Solvable potentials from below for a linear-plus-cubic potential in four dimensions

(a) A particle in four dimensions has H = −∇² + V with V = 9r³ + 2r (ħ²/2m = 1). E₀ < E₁ < … are its levels among radial states. Bound the first levels from below, each by its own solvable potential, and enclose the spacing E₁ − E₀.
(b) E₀ < E₁ < … are its levels with angular momentum ℓ = 2. The rest is as in (a).

Bounds are rounded outwards (lower ones down, upper ones up). Percentages and bounds on E₁ − E₀ come from the rounded numbers as printed.

(a) Here ∇²ψ = ψ″ + 3ψ′/r, with weight r³.

By the min–max principle, V ≥ V₀ + C everywhere puts each level at least C above the matching level of V₀. The best V₀ can differ for each n.

Level n = 0. The harmonic potential V₀ = 49r²/4 has levels eₙ = (7/2)(4n + 4). Since
  V − V₀ + 5/3 = 9r³ − 49r²/4 + 2r + 5/3 = (r − 5/6)²(9r + 39/20) + (4/5)(r − 5/8)² ≥ 0
min–max gives E₀ ≥ 14 − 5/3 = 37/3.

Level n = 1. The harmonic potential V₀ = 16r² has levels eₙ = 4(4n + 4). Since
  V − V₀ + 21/4 = 9r³ − 16r² + 2r + 21/4 = (r − 9/8)²(9r + 397/96) + (11/96)(r − 3/8)² ≥ 0
min–max gives E₁ ≥ 32 − 21/4 = 107/4.

Level n = 2. The harmonic potential V₀ = 16r² has levels eₙ = 4(4n + 4). Since
  V − V₀ + 16/3 = 9r³ − 16r² + 2r + 16/3 = 9r(r − 7/6)² + 5(r − 41/40)² + 77/960 ≥ 0
min–max gives E₂ ≥ 48 − 16/3 = 128/3.

Upper bounds. The eigenvalues of H on any two-dimensional subspace, its Ritz values, lie above E₀ and E₁ in turn. Take φ = r³ e^(−7r) and the orthogonal χ = (r − 5/7)φ. Matrix elements are taken as (g, Hh) = ∫(g′h′ + Vgh). Averaging over the normalized φ², ⟨rⁿ⁺¹⟩/⟨rⁿ⟩ = (n + 10)/14, so ⟨1/r²⟩ = 49/18, ⟨1/r⟩ = 14/9, ⟨r⟩ = 5/7, ⟨r²⟩ = 55/98, ⟨r³⟩ = 165/343, ⟨r⁴⟩ = 2145/4802 and ⟨r⁵⟩ = 2145/4802. Then
  (φ, Hφ) = ⟨9r³ + 2r + 49 − 42/r + 9/r²⟩ = 1485/343 + 10/7 + 49 − 196/3 + 49/2 = 28657/2058
  (φ, Hχ) = ⟨9r⁴ − 45r³/7 + 2r² + 333r/7 − 84 + 42/r − 45/(7r²)⟩ = 19305/4802 − 7425/2401 + 55/49 + 1665/49 − 84 + 196/3 − 35/2 = −986/7203
  (χ, Hχ) = ⟨9r⁵ − 90r⁴/7 + 323r³/49 + 323r²/7 − 6124r/49 + 111 − 270/(7r) + 225/(49r²)⟩ = 19305/4802 − 96525/16807 + 53295/16807 + 17765/686 − 30620/343 + 111 − 60 + 25/2 = 52889/33614
  ‖χ‖² = ⟨r² − 10r/7 + 25/49⟩ = 55/98 − 50/49 + 25/49 = 5/98
The Ritz values solve (E − 28657/2058)(E − 52889/1715) = 1944392/5294205, so E₀ ≤ 460619/20580 − √((174049/20580)² + 1944392/5294205) < 14.0 and E₁ ≤ 460619/20580 + √((174049/20580)² + 1944392/5294205) < 30.9.

So 12.3 ≤ E₀ ≤ 14.0 and 26.7 ≤ E₁ ≤ 30.9, which gives 12.7 ≤ E₁ − E₀ ≤ 18.6. Numerically (not certified) the levels are 12.96, 28.60 and 45.78, so the lower bounds 12.3, 26.7 and 42.6 miss by 4.2%, 12% and 20% of the first spacing.

(b) Writing ψ = r²Yf(r), with Y a spherical harmonic, makes f a radial function in 8 dimensions, with ∇²f = f″ + 7f′/r and weight r⁷.

Level n = 0. The harmonic potential V₀ = 225r²/16 has levels eₙ = (15/4)(4n + 8). Since
  V − V₀ + 25/8 = 9r³ − 225r²/16 + 2r + 25/8 = 9r(r − 1)² + (63/16)(r − 8/9)² + 1/72 ≥ 0
min–max gives E₀ ≥ 30 − 25/8 = 215/8.

Level n = 1. The harmonic potential V₀ = 16r² has levels eₙ = 4(4n + 8). Since
  V − V₀ + 21/4 = 9r³ − 16r² + 2r + 21/4 = (r − 9/8)²(9r + 397/96) + (11/96)(r − 3/8)² ≥ 0
min–max gives E₁ ≥ 48 − 21/4 = 171/4.

Level n = 2. The harmonic potential V₀ = 81r²/4 has levels eₙ = (9/2)(4n + 8). Since
  V − V₀ + 25/2 = 9r³ − 81r²/4 + 2r + 25/2 = (r − 3/2)²(9r + 11/4) + 4(r − 5/4)² + 1/16 ≥ 0
min–max gives E₂ ≥ 72 − 25/2 = 119/2.

Upper bounds. Take φ = r⁵ e^(−9r) and the orthogonal χ = (r − 1)φ. Averaging over the normalized φ², ⟨rⁿ⁺¹⟩/⟨rⁿ⟩ = (n + 18)/18, so ⟨1/r²⟩ = 81/68, ⟨1/r⟩ = 18/17, ⟨r⟩ = 1, ⟨r²⟩ = 19/18, ⟨r³⟩ = 95/81, ⟨r⁴⟩ = 665/486 and ⟨r⁵⟩ = 7315/4374. Then
  (φ, Hφ) = ⟨9r³ + 2r + 81 − 90/r + 25/r²⟩ = 95/9 + 2 + 81 − 1620/17 + 2025/68 = 17161/612
  (φ, Hχ) = ⟨9r⁴ − 9r³ + 2r² + 79r − 180 + 120/r − 25/r²⟩ = 665/54 − 95/9 + 19/9 + 79 − 180 + 2160/17 − 2025/68 = 275/1836
  (χ, Hχ) = ⟨9r⁵ − 18r⁴ + 11r³ + 77r² − 268r + 315 − 150/r + 25/r²⟩ = 7315/486 − 665/27 + 1045/81 + 1463/18 − 268 + 315 − 2700/17 + 2025/68 = 42247/16524
  ‖χ‖² = ⟨r² − 2r + 1⟩ = 19/18 − 2 + 1 = 1/18
The Ritz values solve (E − 17161/612)(E − 42247/918) = 75625/187272, so E₀ ≤ 135977/3672 − √((33011/3672)² + 75625/187272) < 28.1 and E₁ ≤ 135977/3672 + √((33011/3672)² + 75625/187272) < 46.1.

So 26.8 ≤ E₀ ≤ 28.1 and 42.7 ≤ E₁ ≤ 46.1, which gives 14.6 ≤ E₁ − E₀ ≤ 19.3. Numerically (not certified) the levels are 27.72, 45.09 and 63.51, so the lower bounds 26.8, 42.7 and 59.5 miss by 5.3%, 14% and 23% of the first spacing.